Completing the square for a linear-plus-quartic potential in two dimensions

(a) A particle in two dimensions has H = −∇² + V with V = r⁴/4 + 4r (ħ²/2m = 1). E₀ is its lowest energy with angular momentum ℓ = 3. Bound E₀ from below by factorizing H, and from above by a trial state.
(b) As in (a), with V = r⁴/2 + 4r.
(c) As in (a), with V = 4r⁴ + 4r.

Bounds are rounded outwards (lower ones down, upper ones up). Gaps, and the percentages by which bounds miss, come from the rounded numbers as printed.

(a) Writing ψ = r³e^(3iθ)f(r) makes f a radial function in 8 dimensions, with ∇²f = f″ + 7f′/r and weight r⁷.

For real W(r), integrating ‖f′ + Wf‖² by parts gives H = A†A + U, with A = d/dr + W and U = V + div W − W², where div W = W′ + 7W/r (it is enough to treat f that vanish near r = 0). As A†A ≥ 0, E₀ ≥ inf U, and a number lies under U if the difference can be written with no negative term.

With W = ar, U = r⁴/4 − a²r² + 4r + 8a, and inf U is largest near a = 1.73. For W = 69r/40,
  div W = 69/5 and W² = 4761r²/1600
  U = r⁴/4 − 4761r²/1600 + 4r + 69/5
  U − 69/5 = r⁴/4 − 4761r²/1600 + 4r = r(r − 2)²(r/4 + 1) + 39r²/1600 ≥ 0
so E₀ ≥ 69/5 = 13.8.

Upper bound. The mean energy of any trial state is at least E₀. The state f = e^(−a²r²/2) has ⟨rⁿ⁺²⟩/⟨rⁿ⟩ = (n + 8)/(2a²) and ⟨r⟩ = 35√π/(32a), and kinetic energy 4a². So ⟨H⟩ = 4a² + 5/a⁴ + 35√π/(8a), which has a minimum near a = 1.29, and a = 13/10 gives E₀ ≤ 169/25 + 50000/28561 + 175√π/52 < 14.476.

So 13.800 ≤ E₀ ≤ 14.476, a gap of 4.7% of the height above the bottom of the well. Numerically (uncertified) E₀ ≈ 14.4654. On the same scale the lower bound misses it by 4.6%, and the upper by 0.073%. In the numerical state, ⟨A†A⟩ makes up 3% of E₀ − 69/5 and ⟨U − 69/5⟩ the other 97%.

(b) With W = ar, U = r⁴/2 − a²r² + 4r + 8a, and inf U is largest near a = 1.94. For W = 39r/20,
  div W = 78/5 and W² = 1521r²/400
  U = r⁴/2 − 1521r²/400 + 4r + 78/5
  U − 233/15 = r⁴/2 − 1521r²/400 + 4r + 1/15 = r(r − 8/5)²(r/2 + 8/5) + (3/80)(r − 4/3)² + r/250 ≥ 0
so E₀ ≥ 233/15 > 15.533.

Upper bound. The state f = e^(−a²r²/2) has ⟨rⁿ⁺²⟩/⟨rⁿ⟩ = (n + 8)/(2a²) and ⟨r⟩ = 35√π/(32a), and kinetic energy 4a². So ⟨H⟩ = 4a² + 10/a⁴ + 35√π/(8a), which has a minimum near a = 1.40, and a = 7/5 gives E₀ ≤ 196/25 + 6250/2401 + 25√π/8 < 15.983.

So 15.533 ≤ E₀ ≤ 15.983, a gap of 2.8% of the height above the bottom of the well. Numerically (uncertified) E₀ ≈ 15.9625. On the same scale the lower bound misses it by 2.7%, and the upper by 0.13%. In the numerical state, ⟨A†A⟩ makes up 4% of E₀ − 233/15 and ⟨U − 233/15⟩ the other 96%.

(c) With W = ar, U = 4r⁴ − a²r² + 4r + 8a, and inf U is largest near a = 3.37. For W = 7r/2,
  div W = 28 and W² = 49r²/4
  U = 4r⁴ − 49r²/4 + 4r + 28
  U − 70/3 = 4r⁴ − 49r²/4 + 4r + 14/3 = (r − 9/8)²(4r² + 9r + 521/688) + (375/172)(r − 313/240)² ≥ 0
so E₀ ≥ 70/3 > 23.33.

With W = br² + a, U = (4 − b²)r⁴ − 2abr² + (9b + 4)r − a² + 7a/r, and inf U is largest near a = 1.49 and b = 1.97. For W = 39r²/20 + 3/2,
  div W = 351r/20 + 21/(2r) and W² = 1521r⁴/400 + 117r²/20 + 9/4
  U = 79r⁴/400 − 117r²/20 + 431r/20 − 9/4 + 21/(2r)
  r(U − 193/8) = 79r⁵/400 − 117r³/20 + 431r²/20 − 211r/8 + 21/2 = (r − 1)²[(r − 5/2)²(79r/400 + 553/400) + 673r/1600 + 12283/7200] + (169/576)(r − 47/65)² ≥ 0
so E₀ ≥ 193/8 > 24.12.

Upper bound. The state f = e^(−a²r²/2) has ⟨rⁿ⁺²⟩/⟨rⁿ⟩ = (n + 8)/(2a²) and ⟨r⟩ = 35√π/(32a), and kinetic energy 4a². So ⟨H⟩ = 4a² + 80/a⁴ + 35√π/(8a), which has a minimum near a = 1.90, and a = 15/8 gives E₀ ≤ 225/16 + 65536/10125 + 7√π/3 < 24.68.

So 24.12 ≤ E₀ ≤ 24.68, a gap of 2.3% of the height above the bottom of the well. Numerically (uncertified) E₀ ≈ 24.571. On the same scale the lower bounds 23.33 and 24.12 miss it by 5.1% and 1.8%, and the upper by 0.44%. In the numerical state, and for the last W, ⟨A†A⟩ makes up 4% of E₀ − 193/8 and ⟨U − 193/8⟩ the other 96%.